Free energy of a five-colour plaquette model on the square lattice

Each site of the infinite square lattice has one of the colours a, b, c, d, e. Counting the distinct colours in it, each 2×2 block has Boltzmann weight 2 with one colour or two colours; 1 with four colours; and is otherwise forbidden. Bound κ = lim Z^(1/N), where Z sums these weights on a rectangle of N sites with free boundaries. The free energy per site is −kT ln κ.

Bounds are rounded outwards (lower ones down, upper ones up), and the gaps between them come from the printed numbers.

Let λₙ and μₙ be the growth factors of Z per row on an open strip and on a cylinder, with rows of n sites. Building Z column by column instead uses a matrix S that is symmetric, because the weights are mirror symmetric. Rayleigh's principle for S, with half of a strip as trial vector, gives κ^(n−m) ≥ λₙ/λₘ for odd m < n, and tr Sⁿ gives κⁿ ≤ μₙ for even n (Calkin–Wilf).

Each growth factor is the top eigenvalue of a transfer matrix T. Rows equivalent under spatial symmetry or any permutation of the states form one class. Entry (i, j) sums the weights of all rows of class j that can follow one of class i. Rows that are forbidden, or that nothing can follow, are left out.

Strip of 1, on a alone: λ₁ = 5.
Strip of 2, on aa, ab: T = [10 16; 4 10], so λ₂ = 18.
Cylinder of 2, joined both ways round, on aa, ab: T = [20 32; 8 14], so μ₂ = 17 + √265 ≈ 33.279.
Strip of 3, on aaa, aab, aba, abc: T = [20 64 32 48; 8 40 8 24; 8 16 14 6; 4 16 2 18] maps (30, 15, 9, 7) to (2184, 1080, 648, 504), so 1080/15 ≤ λ₃ ≤ 2184/30. Numerically, λ₃ ≈ 72.201.
Cylinder of 3, on aaa, aab, abc: T = [40 192 0; 16 60 0; 0 0 20] has the characteristic factor x² − 100x − 672, so μ₃ = 50 + 2√793 ≈ 106.32.
Strip of 4, on aaaa, aaab, aaba, aabb, aabc, abab, abac, abba, abbc, abca, abcd: T = [40 128 128 64 192 64 192 64 96 0 0; 16 80 56 40 72 16 72 16 48 24 48; 16 56 44 16 36 16 36 16 24 0 12; 16 80 32 40 96 16 48 16 48 24 72; 8 24 12 16 68 0 20 8 32 16 28; 16 32 32 16 0 22 12 16 0 6 0; 8 24 12 8 20 2 28 0 16 2 8; 16 32 32 16 48 16 0 28 12 0 48; 8 32 16 16 64 0 32 4 36 16 16; 0 16 0 8 32 2 4 0 16 20 14; 0 16 4 12 28 0 8 8 8 7 25], so λ₄ ≈ 291.91.
Cylinder of 4, on aaaa, aaab, aabb, aabc, abab, abac, abcd: T = [80 512 256 0 128 384 0; 32 200 64 0 32 72 24; 32 128 88 0 32 0 96; 0 0 0 136 0 0 0; 32 128 64 0 38 12 0; 16 48 0 0 2 38 2; 0 16 32 0 0 2 29], so μ₄ ≈ 395.66.

Each eigenvalue lies between a Rayleigh quotient and the largest ratio (Tv)ᵢ/vᵢ of a positive vector (Collatz–Wielandt), and what follows uses those enclosures unrounded, or the exact values. The table takes the best m, and gives the least gap so far in ln κ over the estimated entropy, Δ ≈ 0.75 per site. The time at n = 5 includes finding μ₅.
n | m | κ ≥ | κ ≤ | gap/Δ | time
2 | 1 | 3.6000 | 5.7688 | 63% | <0.01 s
3 | 1 | 3.8000 | – | 56% | <0.01 s
4 | 3 | 4.0430 | 4.4600 | 13% | <0.01 s
5 | 3 | 4.0590 | – | 13% | 0.04 s
6 | 5 | 4.0904 | 4.2639 | 5.5% | 0.3 s
7 | 5 | 4.0956 | – | 5.4% | 0.3 s
8 | 7 | 4.1078 | 4.2042 | 3.1% | 15 s

The trial vector may also weight the states a, b, c, d, e along each side of the strip: (6, 6, 1, 1, 1) lifts √(λ₃/λ₁) from 3.8000 to 4.0486, and (1, 3, 1, 1, 1) lifts √(λ₅/λ₃) from 4.0590 to 4.1035.

Altogether 1.412 ≤ ln κ ≤ 1.437. With all weights raised to the powers 1 ∓ 0.5, μ₈ gives κ ≤ 3.0212 and κ ≤ 5.9125. As ln κ is convex in that power, chords to κ ≥ 4.1078 bound its slope, the mean log weight per site: 0.61 ≤ ⟨ln w⟩ ≤ 0.73. So the entropy has 0.68 ≤ ln κ − ⟨ln w⟩ ≤ 0.83.